The one-dimensional soft-Coulomb model of H₄

Four electrons on a continuous line repel by w(r) = 1/√(r² + 1), in atomic units. Fixed nuclei of charges 1, 1, 1 and 1 at x = −4, −1, 1.5 and 4 attract each with v(x) = −1/√((x + 4)² + 1) − 1/√((x + 1)² + 1) − 1/√((x − 1.5)² + 1) − 1/√((x − 4)² + 1). E is the lowest singlet. Nuclear repulsion is not included.

Bounds, including those on v, orbital energies and Onsager's cost, are rounded outwards (lower ones down, upper ones up). Gaps and the percentage recovered come from the printed numbers.

Cutting the line at ±14 with Neumann conditions can only lower E, and v ≥ −0.302 outside. With one, two, three or four electrons out there, their repulsion dropped and the rest bounded as below, the energy is at least −3.870 − 0.302 = −4.172, −3.005 − 2 × 0.302 = −3.609, −1.732 − 3 × 0.302 = −2.638 or −4 × 0.302 = −1.208. So a lower bound for |x| < 14 holds on the whole line, up to −4.172.

At the nuclei, v(−4) = −1 − 1/√10 − 1/√31.25 − 1/√65 = −1.619, v(−1) = −1/√10 − 1 − 1/√7.25 − 1/√26 = −1.884, v(1.5) = −1/√31.25 − 1/√7.25 − 1 − 1/√7.25 = −1.922 and v(4) = −1/√65 − 1/√26 − 1/√7.25 − 1 = −1.692. Inside the cuts, orbitals 1 to 6 have energies of at least −1.732, −1.524, −1.323, −1.134, −0.833, −0.642. Dropping w gives E ≥ −2 × 1.732 − 2 × 1.524 = −6.512.

Onsager: w is positive definite, so the four electrons with countercharges 0.9, 0.9, 0.9 and 0.9 at −4, −1, 1.5 and 4 have energy ≥ 0, self-terms included. In place of their repulsion, v becomes −0.1/√((x + 4)² + 1) − 0.1/√((x + 1)² + 1) − 0.1/√((x − 1.5)² + 1) − 0.1/√((x − 4)² + 1), at a cost of ½(4 + 0.9² + 0.9² + 0.9² + 0.9²)w(0) + 1.62w(2.5) + 0.81w(3) + 0.81w(5) + 0.81w(5.5) + 0.81w(8) ≤ 4.883. The new levels inside the cuts give E ≥ −2 × 0.151 − 2 × 0.087 − 4.883 = −5.359, recovering 54% of w's effect (about 2.15).

A preliminary trial state gives E ≤ −4.35. Bazley's inequality w ≥ P[P(w + c)⁻¹P]⁻¹P − c holds for any projection P and shift c > 0. If P keeps the orbital products with energy under the cutoff −4.35 + 6c, all others stay at or above −4.35, and a finite matrix gives the bound. Projected singly, the pairs in the orbitals (1,1,2,2), even or odd under exchange, would trade means for harmonic means:
pair | number | ⟨w⟩ | 1/⟨1/(w + 0.05)⟩ − 0.05
(1,1) even | 1 | 0.590 | 0.483
(1,2) odd | 3 | 0.455 − 0.135 ≈ 0.320 | 0.278
(1,2) even | 1 | 0.455 + 0.135 ≈ 0.590 | 0.479
(2,2) even | 1 | 0.453 | 0.314
First order is about −6.512 + 0.590 + 3 × 0.320 + 0.590 + 0.453 ≈ −3.919. The cutoff −4.05 keeps 321 singlets and gives −4.367. The best trial state's main configurations in the first eight orbitals have these uncertified weights.
orbitals | energy | in that matrix's lowest state | in the best trial state
(1,1,2,2) | −2 × 1.732 − 2 × 1.524 = −6.512 | 0.3727 | 0.3671
(1,1,2,4) | −2 × 1.732 − 1.524 − 1.134 = −6.122 | 0.2136 | 0.2127
(1,2,2,3) | −1.732 − 2 × 1.524 − 1.323 = −6.103 | 0.1497 | 0.1493
(1,1,3,3) | −2 × 1.732 − 2 × 1.323 = −6.110 | 0.0605 | 0.0607
(1,1,2,3) | −2 × 1.732 − 1.524 − 1.323 = −6.311 | 0.0595 | 0.0591
(1,2,3,4) | −1.732 − 1.524 − 1.323 − 1.134 = −5.713 | 0.0254 | 0.0258
(1,1,2,6) | −2 × 1.732 − 1.524 − 0.642 = −5.630 | 0.0204 | 0.0207
all others | – | 0.0982 | 0.1046

Rayleigh–Ritz with walls at ±14 gives upper bounds, and gaps are relative to w's effect, 2.15.
c | cutoff | Neumann states | lower | upper | gap | time
0.05 | −4.05 | 321 | −4.3668 | −4.3599 | 0.32% | 0.45 s
0.2 | −3.15 | 1057 | −4.3636 | −4.3614 | 0.10% | 1.9 s
At the fixed cutoff −4.05, c = 0.0025 gives −4.3676, c = 0.025 gives −4.3672, c = 0.05 gives −4.3668 and c = 0.055 gives only the omitted states' −4.05 − 6 × 0.055 = −4.38. Altogether −4.3636 ≤ E ≤ −4.3614.

Moving the four nuclei gives:
spacings | nuclear repulsion | that plus E
2, 1.5, 1.5 | 2.3437 | [−2.8401, −2.8355]
2.5, 2, 2 | 1.8773 | [−2.8498, −2.8454]
3, 2.5, 2.5 | 1.55805 | [−2.8056, −2.8033]
3.5, 3, 3 | 1.3283 | [−2.7570, −2.7542]
4.5, 4, 4 | 1.0226 | [−2.6957, −2.6941]
So along this path the total has a local minimum between (2, 1.5, 1.5) and (3, 2.5, 2.5).